CH₃ torsion in dichloro(methyl)borane: the A–E splitting

The CH₃ group of dichloro(methyl)borane (SMILES CB(Cl)Cl) turns about its C–B bond. In cm⁻¹, on 2π-periodic functions,

H = −5.38 d²/dφ² + V, V = 11(1 − cos 6φ)/2.

V was fitted to MP2/def2-TZVPP energies along a relaxed scan, and F = 5.38 comes from the reduced moment of inertia; the rounded numbers define H.

H mixes the waves exp(imφ) only within a class of m modulo 6. Let E_A and E_E be the lowest levels for m ≡ 0 and m ≡ 1, and bound δ = E_E − E_A. All claims are about this model, not about experiment.

Bounds, including derived ones and any figure marked "at least", are rounded outwards (lower ones down, upper ones up). Widths and ratios come from the printed numbers.

With c = cos 6φ, V = 5.5 − 5.5c ≥ 0. The positive function exp(bc) has local energy Hψ/ψ = V + 193.68(bc − b²(1 − c²)). At b = 0.0283 that is 5.344884 − 0.018856c + 0.1551164c², least at c = 0.061, so by Barta's inequality both levels are at least 5.3443.

In plane waves the diagonal is 5.38m² + 5.5, and m is coupled to m ± 6 by −2.75. For E_E keep the 3 waves m = −5, 1, 7, whose diagonal entries are 140, 10.88, 269.12. The lowest eigenvector of this block is about (0.021, 1.000, 0.011), and gives E_E ≤ 10.792196.

Since V ≥ 0 and E_E ≤ 10.8, on the omitted waves H − E_E is at least the diagonal matrix 5.38m² − 10.8, which is 640.18 at m = −11 and 898.42 at m = 13, and larger beyond. Eliminating them (a Schur complement) therefore takes at most Σₘ H_am H_mb/(5.38m² − 10.8) from the block, as a matrix in a and b. The corners lose 2.75²/640.18 = 0.011813 at m = −5 and 2.75²/898.42 = 0.0084176 at m = 7. With 10.792189 subtracted from its diagonal, the lowered block has the positive pivots 129.2, 0.02928, 0.0012. So E_E ≥ 10.792189.

Keeping more waves of least |m| in each class gives:

waves | E_A | E_E | δ | width/final δ | time
1 | [5.419, 5.500] | [10.788, 10.881] | [5.28, 5.47] | 0.035 | 4 ms
3 | [5.421934, 5.421939] | [10.792189, 10.792196] | [5.370250, 5.370262] | 2.2×10⁻⁶ | 8 ms
5 | [5.421934, 5.421935] | [10.792189, 10.792190] | [5.370254, 5.370256] | 3.7×10⁻⁷ | 20 ms

Barta's bound misses E_A by 0.078, or 0.015 times δ, and the Schur bound overtakes it with 1 wave. The two levels' brackets separate with 1 wave. For dichloro(methyl)borane the splitting is 160.99 to 161.00 GHz, 0.998 of the free rotor's value 5.38 cm⁻¹.

Changing one thing at a time:

change | waves | E_A | δ | lower end/5.370254
CD₃ (F = 2.74) | 5 | [5.3468, 5.3469] | [2.720, 2.721] | 0.506
CT₃ (F = 1.87) | 5 | [5.2759, 5.2760] | [1.842, 1.843] | 0.343
coefficient 11 lowered to 9.3 | 5 | [4.5941, 4.5942] | [5.373, 5.374] | 1.00
coefficient 11 raised to 13 | 5 | [6.3909, 6.3910] | [5.366, 5.367] | 0.999

Second-order perturbation theory in the coupling 2.75 gives 5.38 − (2.75²/5.38)(1/24 + 1/48 − 2/36) = 5.3702384, which is too low by at least 1.5×10⁻⁵.

Gaps and ratios use the printed bounds unless stated. Intermediate decimals and uncertified values are each rounded from full precision. The final splitting is the row with 5 waves.